Three-photon Rabi model with a Kerr term: bounds on ⟨a†a⟩

A doublet (σz = ±1, σ₊ = σ₋† = |↑⟩⟨↓|) couples to an untruncated oscillator a. In units of a's quantum,
H = a†a + σz + 0.2a†²a² + 0.2(a³ + a†³)(σ₊ + σ₋).
Enclose ⟨a†a⟩ in the lowest of the states that H connects to |0,↓⟩ (no quanta).

Bounds are rounded outwards (lower ones down, upper ones up), and pivots are rounded down. Widths come from the printed numbers.

a³σ₊ annihilates |0,↓⟩, and a†³σ₊ and a†³σ₋ alternately generate |0,↓⟩, |3,↑⟩, |6,↓⟩, |9,↑⟩, |12,↓⟩, …. In this chain d(n) = ⟨n|H|n⟩ and β(n) = ⟨n−1|H|n⟩², counting sites from 0.
|6j,↓⟩: d(2j) = 6j − 1 + 0.2(6j)(6j−1) = 7.2j² + 4.8j − 1, β(2j) = 0.04(6j)(6j−1)(6j−2).
|6j+3,↑⟩: d(2j+1) = (6j+3) + 1 + 0.2(6j+3)(6j+2) = 7.2j² + 12j + 5.2, β(2j+1) = 0.04(6j+3)(6j+2)(6j+1).
Thus d = −1, 5.2, 11, 24.4, 37.4, 58, 78.2, 106, … and β = 0, 0.24, 4.8, 20.16, 52.8, 109.2, 195.84, 319.2, ….

The lowest state is a trial state for H + εa†a, whose lowest level therefore obeys E(ε) ≤ E(0) + ε⟨a†a⟩. So E(0) is needed from above, and E(±ε) from below. The state ψ = (200, −17, 3, −1) has Σψ² = 40299 and Σdψ² = −40000 + 1502.8 + 99 + 24.4 = −38373.8, and the links subtract 2(3400√0.24 + 51√4.8 + 3√20.16) ≥ 3581.7, so ⟨H⟩ ≤ (−38373.8 − 3581.7)/40299 ≤ −1.0411. Its own value of a†a, (867 + 54 + 9)/40299 ≈ 0.0231, is no bound.

For ε = 0.05, d(2j) = 7.2j² + 5.1j − 1 and d(2j+1) = 7.2j² + 12.3j + 5.35. For any weight q > 0, a link can lower the energy by at most qψ(n)² + (β/q)ψ(n−1)², by a completed square. So H ≥ diag R, with R(n) = d(n) − q(n) − β(n+1)/q(n+1) and q(0) = 0. The weights q(2j) = 0.2(6j)(6j−1) and q(2j+1) = 0.2(6j+3)(6j+2) give
R(2j) = 7.2j² + 5.1j − 1 − 0.2(6j)(6j−1) − 0.2(6j+1) = 5.1j − 1.2,
R(2j+1) = 7.2j² + 12.3j + 5.35 − 0.2(6j+3)(6j+2) − 0.2(6j+4) = 5.1j + 3.35.
Beyond site 3, R(n) ≥ R(4) = 9 ≥ x = −1.0403, so there the pivots of H − x, eliminated inwards by p(n) = d(n) − x − β(n+1)/p(n+1), are at least q(n). From q(4) = 26.4, rounding down:
p(3): 25.8903 − 52.8/26.4 → 23.8903
p(2): 12.3403 − 20.16/23.8903 → 11.4964
p(1): 6.3903 − 4.8/11.4964 → 5.9727
p(0): 0.0403 − 0.24/5.9727 → 0.0001
All are positive, so E(0.05) ≥ −1.0403.

For ε = −0.05, d(2j) = 7.2j² + 4.5j − 1 and d(2j+1) = 7.2j² + 11.7j + 5.05. The same q gives R(2j) = 4.5j − 1.2 and R(2j+1) = 4.5j + 3.05. Beyond site 3, R(n) ≥ R(4) = 7.8 ≥ x = −1.0426, and from q(4) = 26.4:
p(3): 24.9926 − 52.8/26.4 → 22.9926
p(2): 11.7426 − 20.16/22.9926 → 10.8657
p(1): 6.0926 − 4.8/10.8657 → 5.6508
p(0): 0.0426 − 0.24/5.6508 → 0.0001
So E(−0.05) ≥ −1.0426.

Hence ⟨a†a⟩ ≥ (−1.0403 + 1.0411)/0.05 = 0.016 and ⟨a†a⟩ ≤ (−1.0411 + 1.0426)/0.05 = 0.03. With more digits in the energies, and ⟨a†a⟩ ≈ 0.0229 as the scale:
last site kept | ε | lower | upper | width/⟨a†a⟩
1 | ±0.1 | −0.04 | 0.09 | 5.7
1 | ±0.01 | −0.54 | 0.59 | 49
1 | ±0.001 | −5.6 | 5.7 | 493
3 | ±0.1 | 0.0214 | 0.0246 | 0.14
3 | ±0.01 | 0.0209 | 0.0249 | 0.17
3 | ±0.001 | 0.004 | 0.042 | 1.7
7 | ±0.1 | 0.0215 | 0.0244 | 0.13
7 | ±0.01 | 0.02272 | 0.02300 | 0.012
7 | ±0.001 | 0.022847 | 0.022875 | 0.0012

The curvature −E″(0) ≈ 0.027 adds about 0.027|ε| to the width at small ε, while errors in the energies are divided by |ε|. From the row with last site 7 and ε = ±0.001, 0.022847 ≤ ⟨a†a⟩ ≤ 0.022875.